Do 5pσ and 5dσ cross in LiH³⁺?

An electron in ℝ³ has H = −½Δ − 3/r_A − 1/r_B in atomic units, with A and B fixed R apart. In ξ = (r_A+r_B)/R and η = (r_B−r_A)/R, the level 5pσ has axial angular momentum m = 0, 3 nodes in ξ and one node in η, and 5dσ has m = 0, 2 nodes in ξ and 2 nodes in η (the names are those of the united atom). Are their energies E(R) ever equal?

Bounds are rounded outwards (lower ones down, upper ones up). The column "apart by at least" and the percentage come from the printed bounds.

5pσ starts from charge 4's 5p as −8/25 − 0.05120R². 4sσ and 5pσ never cross, so at large R they end at −9/32 (n = 4 on A) and −9/50 (n = 5 on A), 5pσ with parabolic numbers n₁ = 3, n₂ = 1. There it is about −9/50 − 1/R + 5/R².
5dσ starts from charge 4's 5d as −8/25 − 0.007314R². 3sσ, 4pσ and 5dσ never cross, so at large R they end at −1/2 (n = 3 on A), −9/32 (n = 4 on A) and −9/50 (n = 5 on A), 5dσ with parabolic numbers n₁ = 2, n₂ = 2. There it is about −9/50 − 1/R.
These series put 5pσ lower at small R and 5dσ lower at large R.

With E = −2p²/R², 2r_Ar_B(H−E) is the sum of X = −∂(ξ²−1)∂ + p²(ξ²−1) − 4Rξ on ξ > 1 and Y = −∂(1−η²)∂ + p²(1−η²) − 2Rη on |η| < 1. 5pσ pairs X's fourth eigenvalue α with Y's second β, and 5dσ the third with the third. As α + β grows with p and vanishes at the level, a level is above a trial energy exactly when its α + β > 0 there. On Laguerre and Legendre series, X and Y are diagonal plus a sum of squares. Dropping the squares beyond a cut gives exact floors under α and β, and zeroing the coefficients beyond it gives ceilings.
At R = 0.9 and p = 0.365, 5pσ has α ≤ −2.41 and β ≤ 2.32, so α + β ≤ −0.09; 5dσ has α ≥ −6.08 and β ≥ 6.14, so α + β ≥ 0.06. So 5pσ < −2(0.365/0.9)² < 5dσ.
At R = 1.5 and p = 0.61, 5pσ has α ≥ −2.45 and β ≥ 2.69, so α + β ≥ 0.24; 5dσ has α ≤ −6.7 and β ≤ 6.4, so α + β ≤ −0.3. So 5dσ < −2(0.61/1.5)² < 5pσ.
Hence they cross between 0.9 and 1.5. At 1.5, cuts at N Laguerre and L Legendre terms give:
N | L | 5dσ | 5pσ | apart by at least | time
5 | 4 | [−0.410, −0.341] | [−0.473, −0.324] | overlap | 6 ms
6 | 4 | [−0.371, −0.341] | [−0.422, −0.324] | overlap | 6 ms
7 | 4 | [−0.350, −0.341] | [−0.383, −0.324] | overlap | 6 ms
8 | 4 | [−0.350, −0.341] | [−0.351, −0.324] | overlap | 6 ms
10 | 4 | [−0.3495, −0.3412] | [−0.3248, −0.3240] | 0.0164 | 5 ms
10 | 6 | [−0.3418, −0.3417] | [−0.3241, −0.3240] | 0.0176 | 5 ms

Bisecting [0.9, 1.5], with cuts that enclose each level to 1/30 of their difference before rounding:
R | 5pσ | 5dσ | lower | N, L (each the larger of the two levels')
1.2 | [−0.3297, −0.3296] | [−0.3337, −0.3335] | 5dσ | 11, 5
1 | [−0.3323, −0.3322] | [−0.3291, −0.3289] | 5pσ | 13, 5
1.1 | [−0.331110, −0.331109] | [−0.331162, −0.331161] | 5dσ | 12, 6
1.05 | [−0.3318, −0.3317] | [−0.3301, −0.3300] | 5pσ | 12, 6
1.08 | [−0.33138, −0.33137] | [−0.33071, −0.33070] | 5pσ | 12, 6
1.09 | [−0.33125, −0.33124] | [−0.33094, −0.33093] | 5pσ | 12, 6
1.095 | [−0.33118, −0.33117] | [−0.33105, −0.33104] | 5pσ | 12, 6
1.098 | [−0.331136, −0.331135] | [−0.331116, −0.331115] | 5pσ | 12, 6
A crossing lies in [1.098, 1.1], a range of 0.18%. The product RE falls as R grows, by the virial theorem, so the energy there is between 1.1×(−0.33111)/1.098 ≥ −0.3318 and 1.098×(−0.33113)/1.1 ≤ −0.3305, using long cuts for 5pσ's floor at 1.1 and its ceiling at 1.098.

There, uncertified, 5pσ has kinetic energy 0.316, ⟨ξ⟩ = 4.36 and ⟨η⟩ = −0.22 in its eigenfunctions of X and Y, and 5dσ has 0.356, 5.10 and −0.11, so the slopes differ by 0.040/1.10 ≈ 0.036. Both have m = 0, yet the non-crossing rule fails, because α is a further conserved quantity: about −2.43 for 5pσ and −6.21 for 5dσ.

Since RE falls, on a stretch [x, y] the difference 5pσ − 5dσ is at least (y × 5pσ's floor at y − x × 5dσ's ceiling at x)/y:
on [2.58, 3], (2.58×0.356 − 3×0.297)/3 ≥ 0.00916;
on [2.27, 2.58], (2.27×0.356 − 2.58×0.304)/2.58 ≥ 0.00922;
on [2.04, 2.27], (2.04×0.353 − 2.27×0.309)/2.27 ≥ 0.00823;
on [1.87, 2.04], (1.87×0.35 − 2.04×0.314)/2.04 ≥ 0.00683;
on [1.74, 1.87], (1.74×0.347 − 1.87×0.317)/1.87 ≥ 0.00587;
on [1.64, 1.74], (1.64×0.345 − 1.74×0.32)/1.74 ≥ 0.00517;
on [1.559, 1.64], (1.559×0.343 − 1.64×0.322)/1.64 ≥ 0.00405;
on [1.5, 1.559], (1.5×0.341 − 1.559×0.323)/1.559 ≥ 0.00509.
That excludes a crossing from 1.5 to 3.